Building a superpotential for a Coulomb potential with an exponential core, one function at a time

In the continuum in three dimensions, H = −½∇² + V(r) in atomic units, with V(r) = −1/r + 10e^(−0.5r). Bound the lowest level E with ℓ = 3 and with ℓ = 6 by factorizing H. Errors are relative to the binding energy.

Bounds are rounded outwards (lower ones down, upper ones up). Errors come from the printed numbers, unless stated otherwise.

For ℓ = 3 and any φ(r), let A = d/dr − 4/r + φ. On reduced radial functions H = ½A†A + L, where L = V + ½(φ′ + 8φ/r − φ²), so E ≥ inf L (Barta), as A†A ≥ 0. If the solution of Au = 0 has a finite norm and energy, it gives the upper bound ⟨L⟩. Maximizing inf L is a convex problem. Of 27 candidate terms, each step adds the one that does best and can be rounded and proved in interval arithmetic, with near ties going to the shorter formula. A few of the others, picked by rank, are compared with it, using unrounded and uncertified optima. The tables give each step's bounds, L at a few radii, and the time to round and prove the lower bound. Errors are measured from the middle of the node count's interval.

1. Alone, 1/(100 + r) leaves an error of 15%. Using e^(−0.01r) instead would make it about the same, and using a constant instead would make it 1.2 times as large. With φ = 25/(100 + r), L = −1/r + 10e^(−0.5r) + 100/(r(100 + r)) − 325/(100 + r)² ≥ −0.0307, tightest at r ≈ 19. Here u = r⁴ (100 + r)⁻²⁵.
2. Adding r e^(−0.2r) removes 83% of the error. That gain would be 92% as large with r/(25 + r²), 7.0% with a constant and under 1% with 1/r. With φ = 28.4/(100 + r) − 0.137r e^(−0.2r), L = −1/r − 0.6165e^(−0.2r) + 0.0137r e^(−0.2r) − 0.0093845r²e^(−0.4r) + 10e^(−0.5r) + 113.6/(r(100 + r)) + 3.8908r e^(−0.2r)/(100 + r) − 417.48/(100 + r)² ≥ −0.02731, tightest at r ≈ 15 and 28. Here u = r⁴ (100 + r)^(−28.4) exp(−3.425e^(−0.2r) − 0.685r e^(−0.2r)).
3. Adding r e^(−0.04r²) removes 7.2% of the error. That gain would be 17% as large with e^(−0.2r), 6.4% with 1/(5 + r) and under 1% with 1/r. With φ = 28.4/(100 + r) − 0.14r e^(−0.2r) − 0.3r e^(−0.04r²), φ′ = −28.4/(100 + r)² + 0.028(r − 5)e^(−0.2r) + (0.024r² − 0.3)e^(−0.04r²) and L ≥ −0.02726, tightest at r ≈ 16 and 28.

A validated node count gives −0.0266166 < E < −0.0266165.
step | lower | error | upper | error | L(10) | L(17) | L(23) | L(30) | L(40) | time
1 | −0.0307 | 15% | −0.0208 | 22% | 0.0314 | −0.0303 | −0.0295 | −0.0269 | −0.0237 | 20 ms
2 | −0.02731 | 2.6% | −0.02635 | 1.0% | 0.00194 | −0.02713 | −0.02703 | −0.02724 | −0.02567 | 50 ms
3 | −0.02726 | 2.4% | −0.026520 | 0.36% | 0.00032 | −0.02710 | −0.02696 | −0.02721 | −0.02566 | 90 ms

Refitting without one term multiplies the final unrounded error by ∞ (1/(100 + r)), 6.3 (r e^(−0.2r)) and 1.1 (r e^(−0.04r²)). At step 2 the dual optimum (uncertified), the lowest-energy distribution that these terms can't rule out, puts probabilities 0.37 and 0.63 at r ≈ 15.5 and 27.5. Its ⟨r⟩ ≈ 23.1 and ⟨V⟩ ≈ −0.0452 compare with the true 23.7 and −0.0438.

For ℓ = 6, L = V + ½(φ′ + 14φ/r − φ²).

1. Alone, a constant leaves an error of 0.024%. Using 1/(200 + r) instead would make it 120 times as large, and using e^(−0.005r) instead would make it 150 times as large. With φ = 1/7, L = 10e^(−0.5r) − 1/98 ≥ −0.0102041, tightest at r = ∞. Here u = r⁷ exp(−r/7).

A validated node count gives −0.010201688 < E < −0.010201687.
step | lower | error | upper | error | L(20) | L(39) | L(51) | L(66) | L(90) | time
1 | −0.0102041 | 0.024% | −0.01020151 | 0.0017% | −0.009750 | −0.0102040 | −0.0102041 | −0.0102041 | −0.0102041 | 6 ms

These factorizations alone put the excitation energy between 0.01631 and 0.01706.